Weighted clusters for the SU(3) Heisenberg model on the simplex-decorated quartz net, J = (1, 1, 1, 1)

SU(3) spins, each with three colours, sit on the infinite quartz net with every site replaced by a fully connected group of sites, one for each of its bonds. Its 3D cell has twelve sites (A1 to A12), and A12(−1,−1,0) is A12 shifted by (−1,−1,0) cells. Each cell's 24 bonds form four symmetry classes:
class 1, J₁ = 1: A1–A3, A2–A9, A4–A7, A5–A11, A6–A10, A8–A12 (making dimers)
class 2, J₂ = 1: A1–A12, A2–A4, A3–A8, A5–A6, A7–A9, A10–A11 (making dimers)
class 3, J₃ = 1: A1–A8, A2–A7, A3–A12, A4–A9, A5–A10, A6–A11 (making dimers)
class 4, J₄ = 1: A1–A2, A3–A5, A4–A12(−1,−1,0), A6–A8(0,−1,0), A7–A10(−1,0,−1), A9–A11(0,0,−1) (making dimers)
H = Σ J Pᵢⱼ counts each bond once. Pᵢⱼ swaps two sites' colours. Bound the ground-state energy per site, e.

Bounds are rounded outwards (lower ones down, upper ones up), and a tiny safety margin can shift even round values. Unless stated otherwise, gaps and percentages come from the printed numbers.

Let p₁, p₂, p₃, p₄ be the means of ⟨P⟩ over each class. Then e = 0.5 p₁ + 0.5 p₂ + 0.5 p₃ + 0.5 p₄. The contents of Young diagrams with at most three rows show p₁ + p₂ + p₃ + p₄ ≥ −2 on a four-arm star (A1, A2, A3, A8, A12). Multiplying by 0.5 gives e ≥ −1.0000.

Any state bounds e from above. These repeat a unit along the given cell vectors, perhaps with commuting or disjoint gates on top, so that interval arithmetic can evaluate them on the infinite lattice.
optimized unit | repeated by | e ≤
twelve unentangled spins | (1,0,0) (0,1,0) (0,0,1) | 0.1667
three 8-site clusters | (1,2,0) (1,0,0) (0,0,1) | −0.4999
three 8-site clusters joined by six 3-site and three 2-site gates | (1,1,−1) (1,0,0) (0,1,1) | −0.5000

For Anderson's cluster bound, spread one cell's total couplings, 6 for p₁, 6 for p₂, 6 for p₃ and 6 for p₄, over the matching terms in a cluster, to make an operator W. Averaged over its symmetry copies, ⟨W⟩ = 12e in the ground state, so e ≥ λ/12 for its lowest eigenvalue λ. The weights can be tuned, and other terms added with weights that cancel over equivalent places, since neither changes that average. These are five of 38 clusters tried with tuned weights, each the best trade-off of bound and simplicity in its size range, except III, picked as a weaker contrast:
I, a class-2 bond with its four neighbours: A1, A12, A3, A8, A2, A4(1,1,0)
II, a tetrahedron with its four neighbours: A1, A3, A8, A12, A2, A5, A6(0,1,0), A4(1,1,0)
III, a class-3 bond with its four neighbours and two further sites: A1, A8, A3, A12, A2, A6(0,1,0), A4, A5(0,1,0)
IV, a tetrahedron with its four neighbours and one further site: A1, A3, A8, A12, A2, A4(1,1,0), A5, A6(0,1,0), A7(1,1,0)
V, A1 with its four neighbours and six further sites: A1, A3, A12, A8, A2, A9, A4, A7, A5, A4(1,1,0), A6(0,1,0)

The table has certified lower bounds on e, with the number of free weights in brackets. The gap is from a row's best bound to the best trial state's energy, relative to 1.1667, that state's depth below the infinite-temperature energy 2/3.
cluster | sites | bonds by class | equal weights | tuned weights | added pair terms | added three-site terms | gap | seconds
I | 6 | 2+2+2+2 | −0.8536 | −0.7501 (1) | none free | −0.7501 (2) | 21% | 0.2
II | 8 | 2+2+2+4 | −0.6612 | none free | none free | none free | 14% | <0.1
III | 8 | 2+4+2+2 | −0.9915 | −0.7486 (2) | −0.7450 (3) | −0.7341 (6) | 20% | 0.5
IV | 9 | 3+2+2+4 | −0.8133 | −0.6612 (7) | −0.6602 (20) | −0.6578 (64) | 14% | 3
V | 11 | 4+4+4+4 | −0.7491 | −0.6451 (12) | −0.6402 (30) | not run | 12% | 20
On V, tuned weights close 42% of the gap from −0.7491 and added pair terms 2.0%.

Number the sites of V from 1 to 11. Each row's terms share its weight evenly.
for | terms | equal weight | mean in a ground state of that W | tuned weight
p₁ | 1–2 | 1.5 | −0.149 | 2.543
p₁ | 3–4 | 1.5 | −0.149 | 2.375
p₁ | 5–6 | 1.5 | 0.333 | 0.692
p₁ | 7–8 | 1.5 | −1.000 | 0.39
p₂ | 1–3 | 1.5 | −0.149 | 2.542
p₂ | 2–4 | 1.5 | −0.149 | 2.376
p₂ | 5–7 | 1.5 | 0.333 | 0.692
p₂ | 6–8 | 1.5 | −1.000 | 0.39
p₃ | 1–4 | 1.5 | −0.149 | 2.542
p₃ | 2–3 | 1.5 | −0.149 | 2.376
p₃ | 5–8 | 1.5 | 0.333 | 0.692
p₃ | 6–7 | 1.5 | −1.000 | 0.39
p₄ | 1–5 | 1.5 | −0.774 | 2.564
p₄ | 2–9 | 1.5 | −0.774 | 1.146
p₄ | 3–10 | 1.5 | −0.774 | 1.145
p₄ | 4–11 | 1.5 | −0.774 | 1.145
Equal weights let p₃ be −1.000 on 6–7 but 0.333 on the equivalent 5–8. Tuning gives these two terms the weights 0.39 and 0.69, and both means become −0.251 in a mixture of the tuned W's lowest states. For the Young diagrams [4,4,3], [5,3,3], [5,4,2], [6,3,2], [5,5,1], W's lowest levels are −7.7410, −7.7403, −7.6667, −7.4322, −6.5242, and no other sector goes below the least of them. With these rounded weights, interval Cholesky factorization proves W ≥ −7.7411, so e ≥ −0.6451.

That optimum still tells apart operators that the lattice makes equivalent. Added terms equalize the sets (a), (b) and (c) in turn, each the best of up to four tried, using three of the 18 further free weights.
set | added terms | mean just before its turn | weight
(a) | P on 5–10 | 0.321 | 0.114
(a) | P on 9–11 | 0.078 | −0.114
(b) | P on 5–9 | 0.307 | 0.114
(b) | P on 10–11 | −0.025 | −0.114
(c) | P on 5–11 | 0.283 | 0.114
(c) | P on 9–10 | −0.178 | −0.114
The 16 earlier weights are now 2.488, 2.311, 0.784, 0.417, 2.488, 2.311, 0.784, 0.417, 2.488, 2.311, 0.784, 0.417, 2.508, 1.164, 1.164, 1.164. With this rounding, W ≥ −7.6898, so e ≥ −0.6409, a gain of 0.0042. With unrounded weights, the three steps bring 8%, 32% and 60% of the gain. The table's −0.6402 comes from a separate certificate, with all 30 free weights tuned to seven decimals.

The best lower bound is the table's entry for V with added pair terms, whose certificate isn't printed. So −0.6402 ≤ e ≤ −0.5000, which is 0.6667 to 0.8069 below the unentangled state's 0.1667.
uncertified mean | optimum of cluster V | best trial state | difference × coefficient in e
p₁ | −0.2487 | −0.3321 | −0.0417
p₂ | −0.2478 | −0.3335 | −0.0429
p₃ | −0.2487 | −0.3341 | −0.0427
p₄ | −0.5351 | −0.0003 | 0.2674
The last column adds up to 0.1401, which differs from cluster V's gap of 0.1402 owing to rounding.

Retuning cluster IV, without added terms, at other values of J₃ gives these bounds, beside its uncertified means:
J₃ | e ≥ | p₁ | p₂ | p₃ | p₄
0.25 | −0.7424 | −0.40 | −0.50 | 0.49 | −0.71
0.5 | −0.6921 | −0.38 | −0.49 | 0.31 | −0.67
0.75 | −0.6647 | −0.35 | −0.47 | 0.13 | −0.61
1.25 | −0.7435 | 0.0001 | 0.00 | −0.79 | −0.50
1.5 | −0.8546 | 0.06 | 0.06 | −0.92 | −0.45
2 | −1.0904 | 0.08 | 0.08 | −0.96 | −0.42
Used as a trial state at another J₃, the original ground state has energy e + (0.5 p₃)(J₃ − 1), which can't be below that row's bound. Since e ≤ −0.5000, J₃ = 0.25 gives p₃ ≤ (−0.7424 + 0.5000)/(−0.375) ≤ 0.647.